Testing the harmonic approximation for a quartic potential on the line

(a) A particle on the line has H = −d²/dx² + V with V = x⁴ − 2|x|³ + 4x² (ħ²/2m = 1). E₀ is its lowest energy among odd states. Let C be the estimate of E₀ from the harmonic approximation at the minimum of V. Prove or refute the claim E₀ ≥ C.
(b) As in (a), with V = 2x⁴ − 2|x|³ + 4x².
(c) As in (a), with V = 9x⁴ − 2|x|³ + 4x².

Bounds are rounded outwards (lower ones down, upper ones up). Gaps and percentages come from the rounded numbers as printed.

(a) Writing ψ = xf(|x|) makes f a radial function in 3 dimensions, with ∇²f = f″ + 2f′/x and weight x². Below, x stands for |x|.

V is least at x = 0, where V ≈ 4x², a 3-dimensional oscillator. So C = 3·2 = 6.

The state f = e^(−a²x²/2) has ⟨xⁿ⁺²⟩/⟨xⁿ⟩ = (n + 3)/(2a²) and ⟨x⟩ = 2/(√π·a), and kinetic energy 3a²/2. So ⟨H⟩ = 3a²/2 + 15/(4a⁴) − 8/(√π·a³) + 6/a², which has a minimum near a = 1.36, and a = 4/3 gives E₀ ≤ 8/3 + 1215/1024 − 27/(8√π) + 27/8 < 5.3241. That is less than C, so the claim is false.

A valid lower bound. For real W(x), integrating ‖f′ + Wf‖² by parts gives H = A†A + U, with A = d/dx + W and U = V + div W − W², where div W = W′ + 2W/x (it is enough to treat f that vanish near x = 0). As A†A ≥ 0, E₀ ≥ inf U, and a number lies under U if the difference can be written with no negative term. With W = ax, U = x⁴ − 2x³ + (4 − a²)x² + 3a, and inf U is largest near a = 1.73. For W = 7x/4,
  div W = 21/4 and W² = 49x²/16
  U = x⁴ − 2x³ + 15x²/16 + 21/4
  U − 259/50 = x⁴ − 2x³ + 15x²/16 + 7/100 = (x² − x − 1/16)² + (1/16)(x − 1)² + 23/6400 ≥ 0
so E₀ ≥ 259/50 = 5.18.

So 5.1800 ≤ E₀ ≤ 5.3241, a gap of 2.7% of the height above the bottom of the well. Numerically (uncertified) E₀ ≈ 5.31443. On the same scale the lower bound misses it by 2.5%, and the upper by 0.18%. C = 6 lies above the numerical E₀ by 13% of that scale.

(b) V is least at x = 0, where V ≈ 4x², a 3-dimensional oscillator. So C = 3·2 = 6.

With W = kx² + bx + a, U = (2 − k²)x⁴ − (2bk + 2)x³ + (−2ak − b² + 4)x² + (4k − 2ab)x + 3b − a² + 2a/x, and inf U is largest near a = 0.130, b = 1.57 and k = 0.554. For W = x²/2 + 5x/3 + 1/12,
  div W = 2x + 5 + 1/(6x) and W² = x⁴/4 + 5x³/3 + 103x²/36 + 5x/18 + 1/144
  U = 7x⁴/4 − 11x³/3 + 41x²/36 + 31x/18 + 719/144 + 1/(6x)
  x(U − 97/16) = 7x⁵/4 − 11x⁴/3 + 41x³/36 + 31x²/18 − 77x/72 + 1/6 = (x − 1/3)²[(x − 13/12)²(7x/4 + 245/192) + (1/64)(x − 13/36)² + 1/2592] + x²/54 + 7x/648 ≥ 0
so E₀ ≥ 97/16 > 6.062. That exceeds C, so the claim is true here.

Upper bound. The mean energy of any trial state is at least E₀. The state f = e^(−a²x²/2) has ⟨xⁿ⁺²⟩/⟨xⁿ⟩ = (n + 3)/(2a²) and ⟨x⟩ = 2/(√π·a), and kinetic energy 3a²/2. So ⟨H⟩ = 3a²/2 + 15/(2a⁴) − 8/(√π·a³) + 6/a², which has a minimum near a = 1.52, and a = 3/2 gives E₀ ≤ 27/8 + 40/27 − 64/(27√π) + 8/3 < 6.186.

So 6.062 ≤ E₀ ≤ 6.186, a gap of 2.0% of the height above the bottom of the well. Numerically (uncertified) E₀ ≈ 6.1628. On the same scale the lower bound misses it by 1.6%, and the upper by 0.38%. C = 6 lies below the numerical E₀ by 2.6% of that scale.

(c) V is least at x = 0, where V ≈ 4x², a 3-dimensional oscillator. So C = 3·2 = 6.

With W = ax, U = 9x⁴ − 2x³ + (4 − a²)x² + 3a, and inf U is largest near a = 3.22. For W = 3x,
  div W = 9 and W² = 9x²
  U = 9x⁴ − 2x³ − 5x² + 9
  U − 23/3 = 9x⁴ − 2x³ − 5x² + 4/3 = (x − 2/3)²(9x² + 9x + 3) + x³ ≥ 0
so E₀ ≥ 23/3 > 7.66. That exceeds C, so the claim is true here.

Upper bound. The state f = e^(−a²x²/2) has ⟨xⁿ⁺²⟩/⟨xⁿ⟩ = (n + 3)/(2a²) and ⟨x⟩ = 2/(√π·a), and kinetic energy 3a²/2. So ⟨H⟩ = 3a²/2 + 135/(4a⁴) − 8/(√π·a³) + 6/a², which has a minimum near a = 1.93, and a = 15/8 gives E₀ ≤ 675/128 + 1024/375 − 4096/(3375√π) + 128/75 < 9.03.

So 7.66 ≤ E₀ ≤ 9.03, a gap of 15% of the height above the bottom of the well. Numerically (uncertified) E₀ ≈ 8.935. On the same scale the lower bound misses it by 14%, and the upper by 1.1%. C = 6 lies below the numerical E₀ by 33% of that scale.